Rydberg blockade on a ring of 13, at detuning Δ = 1

13 atoms are numbered around a ring, and atoms up to three places apart are blockaded. No such pair may be doubly excited. In units of half the Rabi frequency, H = −Σ σˣᵢ − Δk on the allowed configurations, where k counts excited atoms and Δ = 1. Bound the lowest energy E₀.

Bounds, including those on Hψ/ψ, ⟨k⟩ and the cliques' levels, are rounded outwards (lower ones down, upper ones up). Widths come from the printed bounds.

Keeping the blockade only inside the cliques {1,2,3,13}, {4,5,6,7}, {8,9,10,11}, {12} enlarges the space, which can only lower the energy. Each clique is then a superatom whose drive grows as √size, with lowest level −(1 + √(1 + 4×4))/2 > −2.562 and −(1 + √(1 + 4×1))/2 > −1.619, so E₀ ≥ −3×2.562 − 1.619 = −9.305.

Off-diagonal elements are ≤ 0, so E₀ ≥ min Hψ/ψ for any ψ > 0 (Barta). The N(k) configurations with k excitations leave at most F(k) atoms free to be excited. Take ψ = 0.61ᵏ. Then Hψ/ψ (last column) is lowest for an excited set that leaves the most free:
k | N | such a set | its free atoms | F | −k/0.61 − k − 0.61F ≥
0 | 1 | {} | {1…13} | 13 | −7.93
1 | 13 | {1} | {5…10} | 6 | −6.3
2 | 39 | {1,5} | {9,10} | 2 | −6.5
3 | 13 | {1,5,9} | {} | 0 | −7.92
So this ψ gives E₀ ≥ −7.93. From above, ψ = 0.55ᵏ weights the rows by N×0.3025ᵏ ≈ 1, 3.93, 3.57, 0.360. The unrounded weights give ⟨k⟩ ≥ 1.371, so E₀ ≤ −(1 + 2/0.55)⟨k⟩ ≤ −6.35.

Now let ψ be any function of k. Barta gives E₀ ≥ −6.75 if every ratio r(k) = ψ(k+1)/ψ(k) has F(k)r(k) ≤ 6.75 − k − k/r(k−1). Rounding each down:
  r(0) = 6.75/13 → 0.519
  r(1) = (6.75 − 1 − 1/0.519)/6 → 0.637
  r(2) = (6.75 − 2 − 2/0.637)/2 → 0.805
and finally 6.75 − 3 − 3/0.805 ≈ 0.023 ≥ 0. This is a tridiagonal eigenproblem with squared off-diagonals (k+1)F(k) = 13, 12, 6. Rayleigh's upper bound replaces F(k) by its mean (k+1)N(k+1)/N(k), giving 13, 2²×39/13 ≈ 12.0, 3²×13/39 ≈ 3.00.

Barta's and Rayleigh's bounds, each optimized separately, with parameters counted after symmetry and widths relative to the 3.46626 that driving provably gains below −3:
  ψ(k), from the two tridiagonal eigenvalues (3 parameters): [−6.7452, −6.4168], 9.5%
  × a factor per free atom (4 parameters): [−6.4835, −6.4660], 0.50%
  × pair factors at distance 2 in the blockade graph (5 parameters): [−6.46627, −6.46626], <0.001%
  eigenvector (all 66 configurations): [−6.46627, −6.46626]

Elsewhere ψ(k) gives [−2.47, −2.45] at Δ = −4, [−5.32, −5.15] at Δ = 0, [−8.63, −8.09] at Δ = 2 and [−60.30, −60.15] at Δ = 20. For large Δ the ends approach −3Δ − 6/Δ and −3Δ − 3.00/Δ.